Beyond T2 with three-electron density matrices: phosphinoethylene (H₂CCHPH₂) with C1–C2 at 2.3 Å, (6e, 6o)

The model geometry is C1, with these bond lengths in Å: C1–C2 1.34; C2–P 1.83; C1–H1 1.09; C1–H2 1.09; C2–H3 1.09; P–H4 1.42; P–H5 1.43. Angles: P–C2–C1 126°, H3–C2–C1 119°, H1–C1–C2 122°, H2–C1–C2 121°, H4–P–C2 97°, H5–P–C2 97°. Dihedrals: P–C2–C1–H1 −6°, H2–C1–C2–P 174°, H4–P–C2–C1 24°, H5–P–C2–C1 118°, H3–C2–C1–H1 −179°. From there C1–C2 is set to 2.3 Å, the pieces moving rigidly. H is the Coulomb Hamiltonian of 6 electrons in the 6 natural orbitals of a singlet CASSCF/def2-SVP solution, with 13 inner orbitals kept full. This finite model is defined by its integrals in double precision, and its lower bounds say nothing about the continuum.

Orbitals (main atomic weights):
1: σ(P–H4); H4 1s 49%, P 3p 45%
2: σ(C1–C2); C 2p 76%, C1 2s 11%
3: π(C1–C2); C1 2p 50%, C2 2p 47%
4: π*(C1–C2); C1 2p 49%, C2 2p 47%
5: σ*(C1–C2); C1 2p 35%, C2 2p 34%, C1 2s 14%
6: σ*(P–H4); H4 1s 47%, P 3p 41%

The determinant Φ with occupations |222000⟩ lies at −418.8529 hartree. E is H's lowest singlet eigenvalue, in millihartree (mEh) from there, and −E will be called the correlation energy. How much of the gap that the two-electron conditions leave do the four three-electron conditions close, and which of them matter?

Energy bounds are rounded outwards (lower ones down, upper ones up). The gaps and percentages that follow come from the printed numbers.

⟨H⟩ is linear in the one- and two-electron density matrices (the moments), so its minimum under conditions that every state obeys is a lower bound, here certified in interval arithmetic. The minimizing moments are called the optimum. With annihilators a, occupations n = a†a and their total N, ⟨B†B⟩ ≥ 0 for any linear combination B of monomials aa (D), a†a† (Q) or a†a (G). For aaa (T1) or a†aa (T2), the three-electron terms cancel in ⟨B†B + BB†⟩ ≥ 0. The moments are spin-invariant, and obey the sum rules ⟨X(N − 6)⟩ = ⟨XS_z⟩ = 0 for X = 1 or a†a.

Full CI (175 singlet functions) gives a state Ψ with the leading weights |222000⟩ 0.623, |220200⟩ 0.224, |211110⟩ 0.069, |202020⟩ 0.043, |200220⟩ 0.029, |022002⟩ 0.0064. Ψ proves E ≤ −199.4153 and is numerically exact, so a lower bound's gap to that is its own slack. With two-electron moments alone:
conditions | E ≥ | gap | gap over −E | seconds
DQG | −204.28 | 4.8647 | 2.4% | 0.2
DQG+T1 | −200.717 | 1.3017 | 0.65% | 0.3
DQG+T1+T2 | −199.945 | 0.5297 | 0.27% | 1.8

T1 and T2 each ask only that a sum of two squares be positive. With three-electron moments as further unknowns, each square can be held positive alone: ⟨B†B⟩ ≥ 0 for B of type aaa (D3) and a†a†a† (Q3), which add up to T1, and a†aa (E3) and a†a†a (F3), which add up to T2. The sum rules, now also with X = a†a†aa, tie the 20 electron triples to the 15 pairs. The unknowns grow from 372 to 3,067, and the new conditions are matrices of these sizes.
operators | size
D3, Q3, spin 1/2 | 70
D3, Q3, spin 3/2 | 20
E3, F3, spin 1/2 | 216
E3, F3, spin 3/2 | 90

Each line below adds some of them to DQG+T1+T2. An eigenvalue is the least value of a condition's mean square over B with coefficients of norm 1, and the last column has those below −10⁻⁵ of the conditions left out, at the optimum found. That optimum is uncertified. Its three-electron moments do not enter ⟨H⟩ and need not be unique, so one violated inequality can sometimes be mended at no cost, even where the whole condition cannot.
added | E ≥ | gap over −E | share of the DQG+T1+T2 gap closed | seconds | eigenvalues
D3 and Q3 | −199.925 | 0.26% | 3.8% | 29 | E3 −0.0083, F3 −0.0084
E3 | −199.4201 | 0.0024% | 99.1% | 31 | Q3 −0.00036, F3 −0.00043
F3 | −199.4199 | 0.0023% | 99.1% | 31 | D3 −0.00035, E3 −0.00043
E3 and F3 | −199.4175 | 0.0011% | 99.6% | 38 | –
all four | −199.4174 | 0.0011% | 99.6% | 38 | –

With D3 and Q3, the optimum violates F3, for example on orbitals 2 [σ(C1–C2)], 3 [π(C1–C2)], 4 [π*(C1–C2)] and 5 [σ*(C1–C2)]. Take B₁ = a†₄↑a†₅↑a₃↓ and B₂ = a†₂↑a†₄↑a₄↓.
rounded mean of | Ψ | optimum
B₁†B₁ = n₃↓(1−n₄↑)(1−n₅↑) = n₃↓ − n₃↓n₄↑ − n₃↓n₅↑ + n₃↓n₄↑n₅↑ | 0.6301 | 0.6306
B₂†B₂ = (1−n₂↑)(1−n₄↑)n₄↓ | 0.0133 | 0.0137
B₁†B₂ = −(1−n₄↑)a†₂↑a†₃↓a₅↑a₄↓ | 0.0914 | 0.0973
In the last column the cross term's size exceeds the Cauchy–Schwarz limit √(0.6306×0.0137) = 0.0929. For B = B₁ − 6B₂, ⟨B†B⟩ = 0.6306 + 36×0.0137 − 12×0.0973 = −0.0438, against 0.0121 in Ψ. T2 lets this pass, because the optimum's ⟨BB†⟩ is about 0.35, which makes up for it. Imposing this 2×2 block alone gives E ≥ −199.895, closing 5.9% of the gap of that rung.

The optima can be compared with Ψ. In this selection, n with no arrow counts both spins, and S is an orbital's spin.
rounded mean of | Ψ | all four | DQG+T1+T2 | DQG
n₁ | 1.979 | 1.979 | 1.979 | 1.978
n₂ | 1.784 | 1.784 | 1.782 | 1.789
n₃ | 1.418 | 1.418 | 1.430 | 1.417
n₄ | 0.581 | 0.581 | 0.569 | 0.576
n₅ | 0.218 | 0.218 | 0.219 | 0.218
n₆ | 0.021 | 0.021 | 0.021 | 0.022
a†₄↑a†₄↓a₃↓a₃↑ | −0.413 | −0.413 | −0.410 | −0.425
a†₅↑a†₅↓a₂↓a₂↑ | −0.247 | −0.247 | −0.248 | −0.269
a†₆↑a†₆↓a₁↓a₁↑ | −0.101 | −0.101 | −0.101 | −0.101
S₂·S₃ | −0.050 | −0.050 | −0.051 | −0.035
S₂·S₄ | −0.012 | −0.012 | −0.011 | 0.004

So −199.4174 ≤ E ≤ −199.4153. The three-electron conditions divide the gap by about 0.5297/0.0021 = 252, for 21 times the run time.